Thermal magnetization of the spin-½ transverse-field Ising ferromagnet on the two-leg ladder at T = 4

The infinite two-leg ladder has sites A and B in each cell (x). The bonds are A–A(1), A–B, B–B(1) and their translates, where a bare letter means cell 0. Each site has Pauli matrices X, Y, Z, and H is the sum of −XᵢXⱼ over bonds and −(1/2) Zᵢ over sites. Bound ⟨Z₁⟩, where spin 1 is on A, in any equilibrium state at temperature T = 4 that has all of H's symmetries.

Bounds are rounded outwards (lower ones down, upper ones up), unless marked "about". Gaps come from the printed numbers.

In equilibrium no local operator a can lower the free energy, which gives the energy–entropy balance ⟨a†[H,a]⟩/T ≥ ⟨a†a⟩ ln(⟨a†a⟩/⟨aa†⟩). The right side is convex, and so at least its tangent (1 + t)⟨a†a⟩ − c⟨aa†⟩ whenever c ≥ eᵗ.

Number the nearby sites 2 = A(1), 3 = A(−1), 4 = B, 5 = A(2), 6 = B(1). Then [H, X₁] = −iY₁ and [H, Z₁] = 2iY₁X₂ + 2iY₁X₃ + 2iY₁X₄, and so on. Symmetry, with complex conjugation, reduces the averages needed below to m₁ = ⟨Z₁⟩, m₂ = ⟨X₁X₂⟩ and m₃ = ⟨X₁X₄⟩. Each inequality is scaled to whole numbers.

For a lower bound:
a = X₁X₂ has ⟨a†a⟩ = 1, ⟨aa†⟩ = 1 and ⟨a†[H,a]⟩ = 2m₁, and with t = 0, c = 1 gives m₁ ≥ 0.
So m₁ ≥ 0.

For an upper bound:
a = X₂ − iY₂ has ⟨a†a⟩ = 2 + 2m₁, ⟨aa†⟩ = 2 − 2m₁ and ⟨a†[H,a]⟩ = 2 + 2m₁ + 4m₂ + 2m₃, and with t = 1, c = 11/4 gives 4 − 18m₁ + 2m₂ + m₃ ≥ 0.
As no m exceeds 1 in size, m₁ ≤ 7/18, about 0.389.

Imposing this for every a on k connected sites, at 12 equally spaced t up to ±1.1, with stationarity and positive density matrices on k + 1 sites, is a semidefinite program. Gaps are relative to a 14-site cluster's uncertified 0.12.
k | shapes of k sites | unknown averages | m₁ ≥ | m₁ ≤ | gap | time
1 | 1 | 7 | 0.049 | 0.254 | 171% | 0.3 s
2 | 2 | 25 | 0.080 | 0.180 | 83% | 0.2 s
3 | 2 | 135 | 0.095 | 0.151 | 47% | 2 s

At k = 3, the range is [−0.745, 0.745] without the balance inequalities, [0.095, 0.237] with only the negative t, [0.076, 0.151] with only the positive t, and [0.083, 0.156] with four t up to ±0.9. Leaving out stationarity gives [0.086, 0.156]. At other temperatures, with the t spaced to suit, it is [0.029, 0.034] at T = 16, [0.055, 0.070] at T = 8, [0.135, 0.309] at T = 2 and [0.137, 0.506] at T = 1.